Bose–Bose mixture on the kagome bilayer at filling 1/2 + 1/4

Each site of the infinite kagome bilayer (one layer directly above the other) holds any number of bosons a and b, with n = n_a + n_b. A site has 4 in-plane bonds and 1 interlayer bond.
H = −Σ_in-plane K_ij − Σ_interlayer K_ij + Σ u_i, with K_ij = a_i†a_j + b_i†b_j + h.c. and u = 20n_a(n_a − 1) + 20n_b(n_b − 1) − 10n_a n_b.
Bound e, the lowest energy per site at mean density ⟨n_a⟩ = 1/2 and ⟨n_b⟩ = 1/4.

Bounds and percentage ranges are rounded outwards (lower ends down, upper ends up). Gaps and other percentages come from the printed numbers.

Anderson's bound writes H as a sum of overlapping cluster Hamiltonians h, each at least its lowest level. A chemical potential handles the density: replacing u by v = u + 1.29n_a + 11.18n_b shifts e by 3.44. Each h conserves N = Σ n, so small N can be diagonalized (levels at or near the minimum are rounded down, to certified floors). For the tail of large N, h is bounded by a sum of one-site floors, since ±K_ij ≤ n_i + n_j, and minimizing over the composition gives u ≥ (15/2)n² − 20n. Of the coefficients of n_a and n_b, the lower is used for n.
An in-plane bond has h = −K₁₂ + 0.2(v₁ + v₂). On |a, b⟩, |ab, 0⟩ (symmetrized) it is [2.494, −2; −2, 0.494]. For N = 0…6 the lowest levels, with their (N_a, N_b), are 0, −0.7421 (1, 0), −0.7421 (1, 1), −0.7412 (2, 1), 0.041 (2, 2), 4.59 (3, 2), 10.013 (3, 3). For whole n the floor is 1.5n² − 4.742n ≥ 5n − 15.726 on each end, so h ≥ 5N − 31.452, which is at least 3.548 from N = 7 on.
An interlayer bond has the same h as an in-plane bond.
So e ≥ −3.44 + 2 × (−0.7421) + 1/2 × (−0.7421) ≥ −5.296.

Trial states bound e from above. The best Gutzwiller product of one-site states that was found has probabilities P(0), P(1), … ≈ 0.456, 0.341, 0.200, 0.003, <0.001, … with |⟨a⟩| = 0.53 and |⟨b⟩| = 0.41. From its unrounded amplitudes, on-site energy −1.824 and hopping −2.25 give e ≤ −4.074. Products of clusters of 2 sites, holding all the interlayer bonds, give −4.097. Those of 3 sites, holding 1/2 of the in-plane bonds, give −4.128.

In the table, a cluster's bonds first have equal weights within a class, each with its share of its ends. Then each u, n_a, n_b and bond gets its own weight. The chemical potential is optimized for every entry. Sectors up to the listed N (lower for a row's smaller clusters) are certified one by one, on symmetric states, which hold the lowest level by Perron–Frobenius. Gaps from the reweighted bounds to −4.128 are relative to T = 2.29, the size of the hopping energy in the cluster product.
clusters | sites | N ≤ | states in the largest sector | e ≥ (equal) | e ≥ (reweighted) | gap | seconds
bonds | 2, 2 | 18 | 50 | −5.296 | −5.296 | 51% | 2
pairs of adjacent bonds of one class + interlayer bonds | 3, 2 | 11 | 300 | −4.999 | −4.950 | 36% | 2
triangles + interlayer bonds | 3, 2 | 11 | 104 | −4.974 | −4.914 | 34% | 0.9
4-rings | 4 | 14 | 3600 | −4.962 | −4.962 | 36% | 6

Once averaged over the lattice's symmetries, a state has the same ⟨n⟩, ⟨u⟩ and ⟨K⟩ throughout each class, and reweighting exploits that. The optimum of the equally weighted triangles + interlayer bonds has these uncertified averages:
part | averages | its best share of the class's u or K
α: 3 sites of degree 2 | ⟨n⟩ = 0.69, ⟨u⟩ = −1.41 | 0.79
3 in-plane bonds α–α | ⟨K⟩ = 1.11 | 1.00
β: 2 sites of degree 1 | ⟨n⟩ = 1.00, ⟨u⟩ = −3.62 | 0.21
1 interlayer bond β–β | ⟨K⟩ = 1.79 | 1.00
After reweighting, ⟨u⟩ = −1.83 on sites, ⟨K⟩ = 1.20 on in-plane bonds and ⟨K⟩ = 1.39 on interlayer bonds. Leaving the weights of n or of u unoptimized gives −4.916 or −4.915. With all weights free, also making equivalent sites agree on every P(n) up to n = 4 gives −4.889. Thus −4.889 ≤ e ≤ −4.128, and the Gutzwiller bound is too high by 2.3% to 36% of T.

With the hopping scaled by s, using reweighted triangles + interlayer bonds:
s | e ≥ | Gutzwiller e ≤
1/4 | −2.910 | −2.764
1/2 | −3.484 | −3.108
3/4 | −4.166 | −3.547
5/4 | −5.703 | −4.665
3/2 | −6.517 | −5.304
2 | −8.193 | −6.687
As e is concave in s, the true hopping energy at s = 1 is at least (−8.193 + 4.128)/1 = −4.065 and at most (−4.128 + 2.91)/0.75 = −1.624.